The one-dimensional soft-Coulomb model of H₅⁺

Four electrons on a continuous line repel by w(r) = 1/√(r² + 1), in atomic units. Fixed nuclei of charges 1, 1, 1, 1 and 1 at x = −6.25, −2.25, 0.75, 3.75 and 6.25 attract each with v(x) = −1/√((x + 6.25)² + 1) − 1/√((x + 2.25)² + 1) − 1/√((x − 0.75)² + 1) − 1/√((x − 3.75)² + 1) − 1/√((x − 6.25)² + 1). E is the lowest singlet, and E′ the second singlet. Nuclear repulsion is not included.

Bounds, including those on v and orbital energies, are rounded outwards (lower ones down, upper ones up). Gaps come from the printed numbers.

Cutting the line at ±15 with Neumann conditions can only lower E, and v ≥ −0.377 outside. With one, two, three or four electrons out there, their repulsion dropped and the rest bounded as below, the energy is at least −4.233 − 0.377 = −4.610, −3.185 − 2 × 0.377 = −3.939, −1.766 − 3 × 0.377 = −2.897 or −4 × 0.377 = −1.508. So a lower bound for |x| < 15 holds on the whole line, up to −4.610.

At the nuclei, v(−6.25) = −1 − 1/√17 − 1/√50 − 1/√101 − 1/√157.25 = −1.563, v(−2.25) = −1/√17 − 1 − 1/√10 − 1/√37 − 1/√73.25 = −1.840, v(0.75) = −1/√50 − 1/√10 − 1 − 1/√10 − 1/√31.25 = −1.953, v(3.75) = −1/√101 − 1/√37 − 1/√10 − 1 − 1/√7.25 = −1.952 and v(6.25) = −1/√157.25 − 1/√73.25 − 1/√31.25 − 1/√7.25 − 1 = −1.747. Inside the cuts, orbitals 1 to 5 have energies of at least −1.766, −1.642, −1.479, −1.310, −1.227. Dropping w gives E ≥ −2 × 1.766 − 2 × 1.642 = −6.816.

A preliminary trial state gives E ≤ −5. Bazley's inequality w ≥ P[P(w + c)⁻¹P]⁻¹P − c holds for any projection P and shift c > 0. If P keeps the orbital products with energy under the cutoff −5 + 6c, all others stay at or above −5, and a finite matrix gives the bound. Projected singly, the pairs in the orbitals (1,1,2,2), even or odd under exchange, would trade means for harmonic means:
pair | number | ⟨w⟩ | 1/⟨1/(w + 0.05)⟩ − 0.05
(1,1) even | 1 | 0.520 | 0.402
(1,2) odd | 3 | 0.417 − 0.151 ≈ 0.266 | 0.231
(1,2) even | 1 | 0.417 + 0.151 ≈ 0.568 | 0.450
(2,2) even | 1 | 0.422 | 0.280
First order is about −6.816 + 0.520 + 3 × 0.266 + 0.568 + 0.422 ≈ −4.508. The cutoff −4.7 keeps 390 singlets and gives −5.016. The best trial state's main configurations in the first eight orbitals have these uncertified weights.
orbitals | energy | in that matrix's lowest state | in the best trial state
(1,1,2,4) | −2 × 1.766 − 1.642 − 1.310 = −6.484 | 0.2747 | 0.2718
(1,1,2,5) | −2 × 1.766 − 1.642 − 1.227 = −6.401 | 0.1888 | 0.1879
(1,1,2,2) | −2 × 1.766 − 2 × 1.642 = −6.816 | 0.0807 | 0.0781
(1,1,2,3) | −2 × 1.766 − 1.642 − 1.479 = −6.653 | 0.0752 | 0.0742
(1,2,3,5) | −1.766 − 1.642 − 1.479 − 1.227 = −6.114 | 0.0572 | 0.0585
(1,2,3,4) | −1.766 − 1.642 − 1.479 − 1.310 = −6.197 | 0.0402 | 0.0402
(1,2,2,3) | −1.766 − 2 × 1.642 − 1.479 = −6.529 | 0.0404 | 0.0391
all others | – | 0.2428 | 0.2502

Rayleigh–Ritz with walls at ±15 gives upper bounds, and gaps are relative to w's effect, 1.80.
c | cutoff | Neumann states | lower | upper | gap | time
0.05 | −4.7 | 390 | −5.0152 | −5.0115 | 0.21% | 0.26 s
0.2 | −3.8 | 1357 | −5.0134 | −5.0121 | 0.072% | 2.1 s
So −5.0134 ≤ E ≤ −5.0121. Removing electrons in turn (the least spin is lowest, by Lieb–Mattis) leaves H₅²⁺ in [−4.23177, −4.23137], costing 0.78033 to 0.78203, then H₅³⁺ in [−3.18406, −3.18405], costing 1.04731 to 1.04772, then H₅⁴⁺ in [−1.76504, −1.76503], costing 1.41901 to 1.41903.

The same method encloses the other state.
state | bound without w (inside the cuts) | main orbitals and weight | lower | upper | minus E
second singlet | −6.653 | (1,2,2,5), 23% | −4.9422 | −4.9407 | [0.0699, 0.0727]

Moving the five nuclei gives:
spacings | nuclear repulsion | that plus E | E′ − E
3, 2, 2, 1.5 | 2.9159 | [−3.0986, −3.0943] | [0.2091, 0.2187]
3.5, 2.5, 2.5, 2 | 2.3952 | [−3.0573, −3.0533] | [0.1226, 0.1316]
4, 3, 3, 2.5 | 2.02718 | [−2.9863, −2.9849] | [0.0699, 0.0727]
4.5, 3.5, 3.5, 3 | 1.7550 | [−2.9171, −2.9149] | [0.0349, 0.0404]
5.5, 4.5, 4.5, 4 | 1.3815 | [−2.80812, −2.80733] | [0.00776, 0.01005]
The total rises at each step outwards.